Band bottom of a hexagonal array of antidots with space group P3̄m1

A particle in the infinite continuum has H = −∇²/(4π²) + V. The cell is spanned by two unit vectors 120° apart and a perpendicular one of length 0.8. With centres in fractional coordinates, V = 1.5 in balls of radius 0.28 centred at (1/3, 2/3, 0.35) and (2/3, 1/3, 0.65); and V = 0 elsewhere. Bound its least energy E₀.

Bounds are rounded outwards (lower ones down, upper ones up), and each term in a sum's upper bound is rounded up. Percentage widths come from the printed numbers.

The balls fill f = 2×(4π/3)×0.28³/(0.8×√3/2) ≈ 0.2654435 of the cell. So ⟨V⟩ ≈ 0.39817, its variance is σ² ≈ 0.4387, and 0 ≤ E₀ ≤ 0.399. Wave vectors are listed in the reciprocal basis, so exp(2πi G·r) is periodic for integers G = (h, j, l), and |G|² = (4/3)[h² + hj + j² + 1.171875l²]. The ground state is periodic, and every wave but the constant has kinetic energy t = |G|² ≥ 4/3. Temple's bound is ⟨V⟩ − σ²/(4/3 − ⟨V⟩) ≥ −0.071, no better than min V. Capping all those t at 4/3 lowers H to 4/3 + V minus 4/3 times the projector on the constant. So E is a lower bound if 4/3 + V − E is positive, with harmonic mean at least 4/3. At E = 0.201 that mean is 1/(0.2654435/(4/3 + 1.299) + 0.7345565/(4/3 − 0.201)) ≈ 1.3341.

The Fourier coefficients are V(G) = V f F S, where F = 3(sin x − x cos x)/x³ at x = 2π|G| × radius, and S is the mean of exp(−2πi G·r) over the centres. Let w sum |V(G)|² over a set of equivalent G, so that by Parseval the w total σ². Off the constant, H ≥ t, so by the Schur complement any E below 4/3 with Σ w/(t − E) ≤ ⟨V⟩ − E is a lower bound. Try E = 0.203, with F and w calculated from unrounded values:

G | count | t | x | F | S | w | w/(t − 0.203) ≤
(1, 0, 0) | 6 | 4/3 | 2.03 | 0.644 | −0.5 | 0.09854 | 0.0872
(0, 0, 1) | 2 | 1.5625 | 2.20 | 0.593 | −0.588 | 0.03850 | 0.0284
(1, 0, 1) | 6 | 139/48 | 2.99 | 0.348 | −0.407 | 0.0190 | 0.0071
(0, 1, 1) | 6 | 139/48 | 2.99 | 0.348 | 0.995 | 0.1136 | 0.0422
(1, 1, 0) | 6 | 4 | 3.52 | 0.200 | 1 | 0.03803 | 0.0101
(2, 0, 0) | 6 | 16/3 | 4.06 | 0.074 | −0.5 | 0.00131 | 0.0003
(1, 1, 1) | 12 | 5.5625 | 4.15 | 0.058 | −0.588 | 0.00217 | 0.0005
(0, 0, 2) | 2 | 6.25 | 4.40 | 0.014 | −0.309 | 6.27×10⁻⁶ | 0.0001

The remaining 0.1275, or 29% of σ², has t ≥ 331/48 and adds at most 0.0191. The total, 0.1950, is under ⟨V⟩ − E ≥ 0.1951, so E₀ ≥ 0.203, which beats 0.201.

Now keep all waves below t = Λ, and write [g] for a function's matrix in them. Schur's bound subtracts ([V²] − [V]²)/(Λ − E) from [V]. Capping the kinetic energy at Λ replaces [V] by [1/(Λ + V − E)]⁻¹ − Λ + E, since a positive g is at least [1/g]⁻¹. Either way, E is a lower bound if t plus that matrix has no eigenvalue below E.

waves | Λ | Ritz (upper) | Schur | capped | width/(⟨V⟩ − E₀) | time
1 | 4/3 | 0.40 | 0.05 | 0.20 | 162% | 2 ms
21 | 4 | 0.283 | 0.253 | 0.258 | 20% | 3 ms
47 | 6.90 | 0.280 | 0.264 | 0.266 | 11% | 6 ms
149 | 14.1 | 0.2758 | 0.2716 | 0.2718 | 3.2% | 22 ms
393 | 26.9 | 0.2752 | 0.2734 | 0.2735 | 1.4% | 0.2 s
977 | 148/3 | 0.27478 | 0.27412 | 0.27413 | 0.53% | 2.5 s

So 0.27413 ≤ E₀ ≤ 0.27478. The table's percentages take ⟨V⟩ − E₀ as 0.12339. From 149 waves on, the width falls about as Λ^−1.5. The Ritz state has kinetic energy 0.091, and 12% of its weight in the balls, which fill 27%.

Second-order perturbation theory has Σw/t ≈ 0.0739 + 0.0246 + 0.0066 + 0.0392 + 0.0095 + 0.0002 + 0.0004 + 1×10⁻⁶, plus at most 0.0185. Its energy, in [0.225, 0.244], is provably too low.

At other strengths:

V scaled by | ⟨V⟩ | capped, one wave | E₀ from 393 waves
−1 | −0.398 | −0.817 | [−0.5901, −0.5869]
0.25 | 0.100 | 0.081 | [0.0900, 0.0902]
1 | 0.398 | 0.201 | [0.2735, 0.2752]
4 | 1.593 | 0.302 | [0.532, 0.544]